Anisotropic Rabi model with a Stark term: bounds on ⟨a†a⟩

A doublet (σz = ±1, σ₊ = σ₋† = |↑⟩⟨↓|) couples to an untruncated oscillator a. In units of a's quantum,
H = a†a + σz + 0.1σz a†a + 0.4(aσ₊ + a†σ₋) + 0.8(a†σ₊ + aσ₋).
Enclose ⟨a†a⟩ in the lowest of the states that H connects to |0,↓⟩ (no quanta).

Bounds are rounded outwards (lower ones down, upper ones up), and pivots are rounded down. Widths come from the printed numbers.

aσ₊ annihilates |0,↓⟩, and a†σ₊ and a†σ₋ alternately generate |0,↓⟩, |1,↑⟩, |2,↓⟩, |3,↑⟩, |4,↓⟩, …. In this chain d(n) = ⟨n|H|n⟩ and β(n) = ⟨n−1|H|n⟩², counting sites from 0.
|2j,↓⟩: d(2j) = 2j − 1 − 0.1(2j) = 1.8j − 1, β(2j) = 0.16(2j).
|2j+1,↑⟩: d(2j+1) = (2j+1) + 1 + 0.1(2j+1) = 2.2j + 2.1, β(2j+1) = 0.64(2j+1).
Thus d = −1, 2.1, 0.8, 4.3, 2.6, 6.5, 4.4, 8.7, … and β = 0, 0.64, 0.32, 1.92, 0.64, 3.2, 0.96, 4.48, ….

The lowest state is a trial state for H + εa†a, whose lowest level therefore obeys E(ε) ≤ E(0) + ε⟨a†a⟩. So E(0) is needed from above, and E(±ε) from below. The state ψ = (100, −26, 9, −2) has Σψ² = 10761 and Σdψ² = −10000 + 1419.6 + 64.8 + 17.2 = −8498.4, and the links subtract 2(2600√0.64 + 234√0.32 + 18√1.92) ≥ 4474.6, so ⟨H⟩ ≤ (−8498.4 − 4474.6)/10761 ≤ −1.2055. Its own value of a†a, (676 + 162 + 12)/10761 ≈ 0.0790, is no bound.

For ε = 0.05, d(2j) = 1.9j − 1 and d(2j+1) = 2.3j + 2.15. For any weight q > 0, a link can lower the energy by at most qψ(n)² + (β/q)ψ(n−1)², by a completed square. So H ≥ diag R, with R(n) = d(n) − q(n) − β(n+1)/q(n+1) and q(0) = 0. The weights q(2j) = 0.5(2j) and q(2j+1) = 0.8(2j+1) give
R(2j) = 1.9j − 1 − 0.5(2j) − 0.8 = 0.9j − 1.8,
R(2j+1) = 2.3j + 2.15 − 0.8(2j+1) − 0.32 = 0.7j + 1.03.
Beyond site 3, R(n) ≥ R(4) = 0 ≥ x = −1.2021, so there the pivots of H − x, eliminated inwards by p(n) = d(n) − x − β(n+1)/p(n+1), are at least q(n). From q(4) = 2, rounding down:
p(3): 5.6521 − 0.64/2 → 5.3321
p(2): 2.1021 − 1.92/5.3321 → 1.742
p(1): 3.3521 − 0.32/1.742 → 3.1684
p(0): 0.2021 − 0.64/3.1684 → 0.0001
All are positive, so E(0.05) ≥ −1.2021.

For ε = −0.05, d(2j) = 1.7j − 1 and d(2j+1) = 2.1j + 2.05. The same q gives R(2j) = 0.7j − 1.8 and R(2j+1) = 0.5j + 0.93. Beyond site 3, R(n) ≥ R(4) = −0.4 ≥ x = −1.21, and from q(4) = 2:
p(3): 5.36 − 0.64/2 → 5.04
p(2): 1.91 − 1.92/5.04 → 1.529
p(1): 3.26 − 0.32/1.529 → 3.0507
p(0): 0.21 − 0.64/3.0507 → 0.0002
So E(−0.05) ≥ −1.21.

Hence ⟨a†a⟩ ≥ (−1.2021 + 1.2055)/0.05 = 0.068 and ⟨a†a⟩ ≤ (−1.2055 + 1.21)/0.05 = 0.09. With more digits in the energies, and ⟨a†a⟩ ≈ 0.0777 as the scale:
last site kept | ε | lower | upper | width/⟨a†a⟩
1 | ±0.1 | −0.14 | 0.27 | 5.3
1 | ±0.01 | −1.89 | 2.02 | 50
1 | ±0.001 | −19.5 | 19.6 | 503
3 | ±0.1 | 0.071 | 0.085 | 0.18
3 | ±0.01 | 0.061 | 0.095 | 0.44
3 | ±0.001 | −0.08 | 0.24 | 4.1
7 | ±0.1 | 0.0733 | 0.0832 | 0.13
7 | ±0.01 | 0.07722 | 0.07820 | 0.013
7 | ±0.001 | 0.077651 | 0.077751 | 0.0013

The curvature −E″(0) ≈ 0.097 adds about 0.097|ε| to the width at small ε, while errors in the energies are divided by |ε|. From the row with last site 7 and ε = ±0.001, 0.077651 ≤ ⟨a†a⟩ ≤ 0.077751.